Bounds on ground-state correlations in the attractive Hubbard model on a two-dimensional net with triangles, hexagons and four sites per cell at n = 1

Spin-½ electrons move on an infinite two-dimensional lattice with sites A, B, C and D in each cell. Each cell's bonds, with the far end's cell offset in brackets, are of four types:
  α: A–C
  β: A–D, C–D
  γ: B–D, B–D(0,1)
  δ: B–B(1,1)
Coordination numbers are 2 for A and C, and 4 for B and D.

  H = −Σ_bonds t T_ij + Σ_sites U d_i,

with T_ij = Σ_σ (c†_iσ c_jσ + h.c.), n_i = n_i↑ + n_i↓ and d_i = n_i↑ n_i↓. Here t = 1 and U = −2. There is n = 1 electron per site, and e is the ground-state energy per site. What can be proved about ⟨d(D00)⟩ and ⟨T(B00,B11)⟩ and about other local means, in any ground state averaged over the translations and point symmetries of H? Sites are named by position, so B10 is site B of cell (1,0).

Bounds and proved ranges are rounded outwards (lower ends down, upper ends up). Percentages and ratios come from the printed numbers.

Averaging also over spin rotations changes none of the means bounded here. The state's expectation values (moments) have the given density, and obey four more kinds of constraint. Minimizing and maximizing a mean over all symmetric moments that do so is a semidefinite program, whose dual certifies the range.

Positivity: ⟨O†O⟩ ≥ 0 for every O on one bond, and for all linear combinations of the following. Operators are taken from windows: those of radius 0 and 1, counted in bonds, around the sites A00 B00 C00 D00 A11 B11 C11 D11 hold 8 and 14 sites. The largest supplies c_i; b_i. That of radius 0 supplies S_i; {n_i, n_i²}; c_i c_i; c†_i c_j; c_i c_j; ñ_i c_j; S_i c_j; c†_i c_j c_j. Here a pair i, j is a bond; ñ_i = n_i − 1; b_iσ = (2n_i,−σ − 1)c_iσ; S is the spin. Adjoints and all spin components are included. These involve 860 moments and give e ≥ −2.104.

Energy: a ground state lies below every trial state. Uncorrelated sites, filled at random so as to minimize just the on-site terms, have energy −1. A BCS state (on-site pair amplitudes up to 0.23) gives e ≤ −1.996. Separate strips holding 17/18 of the bonds, in matrix-product states of bond dimension 120, give e ≤ −1.991. So the moments' energy is held below −1.996.

Stationarity: ⟨[H, O]⟩ = 0 for every number-conserving O. A search among O of low degree gave 30 independent equations with no new moments, raising the bound to −2.101. Of six simple examples, the three most violated without stationarity follow. We write P_ij = c†_i↑ c†_i↓ c_j↓ c_j↑ + h.c., X_ij = Σ_σ (c†_iσ c_jσ + h.c.) n_i,−σ, Y_ij = Σ_σ (c†_iσ c_jσ + h.c.)(n_i,−σ − n_j,−σ)², S_ij = ½ c†_i σ c_j + h.c. (σ being the Pauli matrices) and R_kij = c†_k↑ c†_k↓ (c_i↓ c_j↑ + c_j↓ c_i↑) + h.c.
O = Σ_σ n_i,−σ c†_iσ c_jσ − h.c., with i = D01, j = B01, gives after merging equivalent terms
  4⟨d(D01)⟩ − ⟨n(B01) n(D01)⟩ + 4⟨S(B01)·S(D01)⟩ + 2⟨P(B01,D01)⟩ + ⟨X(B01,D01)⟩ − ⟨X(D01,B01)⟩ − ⟨Y(B01,D01)⟩ + ⟨X(D01,D02)⟩ + 2⟨X(D01,B12)⟩ − ⟨n(D01) T(A01,B01)⟩ + 4⟨S(D01)·S(A01,B01)⟩ + 2⟨R(D01,A01,B01)⟩ − 0.5⟨n(D01) T(B00,B01)⟩ + 2⟨S(D01)·S(B00,B01)⟩ + ⟨R(D01,B00,B01)⟩ = 0.
Without stationarity, the moments found at the lowest and highest ⟨d(D00)⟩ make it −0.79 and 1.58.
O = Σ_σ c†_iσ c_jσ − h.c., with i = D01, j = B01, gives after merging equivalent terms
  −2⟨n(B01)⟩ + 2⟨n(D01)⟩ − 2⟨T(A01,B01)⟩ + 2⟨X(B01,D01)⟩ − 2⟨X(D01,B01)⟩ + ⟨T(D01,D02)⟩ + 2⟨T(D01,B12)⟩ − ⟨T(B00,B01)⟩ = 0.
Without stationarity, the moments found at the lowest and highest ⟨d(D00)⟩ make it −0.91 and 1.45.
O = Σ_σ c†_iσ c_jσ − h.c., with i = D00, j = A00, gives after merging equivalent terms
  −2⟨n(A00)⟩ + 2⟨n(D00)⟩ − 2⟨T(A00,B00)⟩ − ⟨T(A00,C00)⟩ + ⟨T(A00,D00)⟩ + 2⟨X(A00,D00)⟩ − 2⟨X(D00,A00)⟩ = 0.
Without stationarity, the moments found at the lowest and highest ⟨d(D00)⟩ make it −0.89 and 1.14.

Stability: the state is a ground state of H − μN for some chemical potential μ, so ⟨O†[H − μN, O]⟩ ≥ 0. This is imposed for linear combinations of one-site operators from the window of radius 0. Since μ is unknown, they have to conserve N. For Hermitian O it is the sum rule ⟨[O, [H, O]]⟩ ≥ 0:
  O = d(D00) gives 2⟨X(D00,A00)⟩ + 2⟨X(D00,B00)⟩ ≥ 0;
  O = n(D00) gives 2⟨T(A00,D00)⟩ + 2⟨T(B00,D00)⟩ ≥ 0.

The table has the proved ranges as constraints are added, and then as some are weakened again.
constraints | ⟨d(D00)⟩ | ⟨T(B00,B11)⟩ | seconds
single bonds and energy | 0.000 to 0.960 | −2.000 to 2.000 | 0.2
positivity and energy | 0.031 to 0.647 | −0.037 to 1.258 | 6
+ stationarity | 0.107 to 0.526 | 0.082 to 1.212 | 6
+ stability | 0.107 to 0.526 | 0.082 to 1.212 | 6
no energy ceiling | 0.000 to 0.998 | −0.599 to 1.401 | 5
no energy ceiling and no stability | 0.000 to 1.000 | −1.401 to 1.401 | 5
For ⟨d(D00)⟩, stationarity narrows the range by 32%. With no ceiling it is 2.4 times as wide. For ⟨T(B00,B11)⟩, stationarity narrows the range by 13%. With no ceiling it is 1.8 times as wide, and there stability cuts 29% of the range.

With all constraints, the proved ranges are these, beside uncertified values.
mean | bonds apart | proved range | best trial state
⟨n(B00)⟩ | 0 | 0.815 to 1.672 | 1.296
⟨n(D00)⟩ | 0 | 0.603 to 1.338 | 0.887
⟨n(A00)⟩ | 0 | 0.753 to 1.198 | 0.908
⟨d(D00)⟩ | 0 | 0.107 to 0.526 | 0.210
⟨d(B00)⟩ | 0 | 0.171 to 0.721 | 0.430
⟨d(A00)⟩ | 0 | 0.206 to 0.482 | 0.257
⟨T(B00,B11)⟩ | 1 | 0.082 to 1.212 | 0.713
⟨T(A00,C00)⟩ | 1 | 0.557 to 1.664 | 1.373
⟨T(A00,D00)⟩ | 1 | 0.414 to 1.101 | 0.890
⟨T(B00,D00)⟩ | 1 | 0.536 to 1.212 | 0.905
⟨S(B00)·S(D00)⟩ | 1 | −0.210 to 0.020 | −0.077
⟨S(A00)·S(D00)⟩ | 1 | −0.119 to −0.006 | −0.076
⟨S(A00)·S(C00)⟩ | 1 | −0.216 to −0.039 | −0.188
⟨S(B00)·S(B11)⟩ | 1 | −0.239 to 0.079 | −0.049
⟨n(A00) n(D00)⟩ | 1 | 0.375 to 1.221 | 0.709
⟨n(B00) n(B11)⟩ | 1 | 0.341 to 2.847 | 1.618

The sign of the spin correlation is antiferromagnetic for ⟨S(A00)·S(D00)⟩ and ⟨S(A00)·S(C00)⟩, and left open for ⟨S(B00)·S(D00)⟩ and ⟨S(B00)·S(B11)⟩. The energy itself is known to 11% of the 0.996 gained over the uncorrelated sites: −2.101 ≤ e ≤ −1.996.